Rydberg blockade on a 12-site fragment of the face-centred cubic lattice, at detuning Δ = 2

Among 12 atoms, the blockaded pairs are the path 2–3–…–6, the path 7–8–…–11, 1–3, 2–7, 2–8, 3–7, 3–8, 3–9, 4–8, 4–9, 4–10, 5–9, 5–10, 5–11, 6–10, 6–11, 10–12. No such pair may be doubly excited. In units of half the Rabi frequency, H = −Σ σˣᵢ − Δk on the allowed configurations, where k counts excited atoms and Δ = 2. Bound the lowest energy E₀.

Bounds, including those on Hψ/ψ, ⟨k⟩ and the cliques' levels, are rounded outwards (lower ones down, upper ones up). Widths come from the printed bounds.

Keeping the blockade only inside the cliques {1}, {2,3,7,8}, {4,5,9,10}, {6,11}, {12} enlarges the space, which can only lower the energy. Each clique is then a superatom whose drive grows as √size, with lowest level −(2 + √(4 + 4×4))/2 > −3.237, −(2 + √(4 + 4×2))/2 > −2.733 and −(2 + √(4 + 4×1))/2 > −2.415, so E₀ ≥ −2×3.237 − 2.733 − 2×2.415 = −14.037.

Off-diagonal elements are ≤ 0, so E₀ ≥ min Hψ/ψ for any ψ > 0 (Barta). The N(k) configurations with k excitations leave at most F(k) atoms free to be excited. Take ψ = 1.09ᵏ. Then Hψ/ψ (last column) is lowest for an excited set that leaves the most free:
k | N | such a set | its free atoms | F | −k/1.09 − 2k − 1.09F ≥
0 | 1 | {} | {1…12} | 12 | −13.08
1 | 12 | {1} | {2,4…12} | 10 | −13.82
2 | 43 | {1,12} | {2,4…9,11} | 8 | −14.56
3 | 56 | {1,2,12} | {4,5,6,9,11} | 5 | −14.21
4 | 33 | {1,2,4,12} | {6,11} | 2 | −13.85
5 | 8 | {1,2,4,6,12} | {} | 0 | −14.59
So this ψ gives E₀ ≥ −14.59. From above, ψ = 2ᵏ weights the rows by N×4ᵏ ≈ 1, 48, 688, 3584, 8448, 8192. The unrounded weights give ⟨k⟩ ≥ 4.147, so E₀ ≤ −(2 + 2/2)⟨k⟩ ≤ −12.44.

Now let ψ be any function of k. Barta gives E₀ ≥ −14.17 if every ratio r(k) = ψ(k+1)/ψ(k) has F(k)r(k) ≤ 14.17 − 2k − k/r(k−1). Rounding each down:
  r(0) = 14.17/12 → 1.18
  r(1) = (14.17 − 2 − 1/1.18)/10 → 1.132
  r(2) = (14.17 − 4 − 2/1.132)/8 → 1.05
  r(3) = (14.17 − 6 − 3/1.05)/5 → 1.062
  r(4) = (14.17 − 8 − 4/1.062)/2 → 1.201
and finally 14.17 − 10 − 5/1.201 ≈ 0.0068 ≥ 0. This is a tridiagonal eigenproblem with squared off-diagonals (k+1)F(k) = 12, 20, 24, 20, 10. Rayleigh's upper bound replaces F(k) by its mean (k+1)N(k+1)/N(k), giving 12, 2²×43/12 ≈ 14.3, 3²×56/43 ≈ 11.7, 4²×33/56 ≈ 9.43, 5²×8/33 ≈ 6.06.

Or each excited atom brings its own factor:
atoms | neighbours | factor | true occupation ≈
1, 12 | 1: {3} | 2.23 | 0.85
2, 6, 7, 11 | 2: {3,7,8} | 1.25 | 0.39
4, 9 | 4: {3,5,8,9,10} | 1.25 | 0.38
5, 8 | 5: {4,6,9,10,11} | 0.45 | 0.005
3, 10 | 3: {1,2,4,7,8,9} | 0.22 | 0.0002
Of the 153 configurations, none is worse than the first of these three:
  {1,5,8,12} excited, none free: −8 − 2/2.23 − 2/0.45 ≥ −13.342
  none excited, all free: −2×2.23 − 6×1.25 − 2×0.22 − 2×0.45 ≥ −13.300
  {1} excited, {2,4…12} free: −2 − 1/2.23 − 6×1.25 − 2×0.45 − 0.22 − 2.23 ≥ −13.299
So E₀ ≥ −13.342, against −14.59 with one factor.

Barta's and Rayleigh's bounds, each optimized separately, with parameters counted after symmetry and widths relative to the 3.0556 that driving provably gains below −10:
  ψ(k), from the two tridiagonal eigenvalues (5 parameters): [−14.1668, −12.4516], 56%
  a factor per excited atom (5 parameters): [−13.2979, −13.0545], 8.0%
  × a function of k (9 parameters): [−13.1594, −13.0548], 3.4%
  × a factor per free atom (12 parameters): [−13.0610, −13.0556], 0.18%
  × second-neighbour pair factors (17 parameters): [−13.0592, −13.0556], 0.12%
  eigenvector (all 153 configurations): [−13.0557, −13.0556]

Elsewhere ψ(k) gives [−2.70, −2.43] at Δ = −4, [−7.95, −6.14] at Δ = 0 and [−100.50, −100.30] at Δ = 20. For large Δ the ends approach −5Δ − 10/Δ and −5Δ − 6.06/Δ.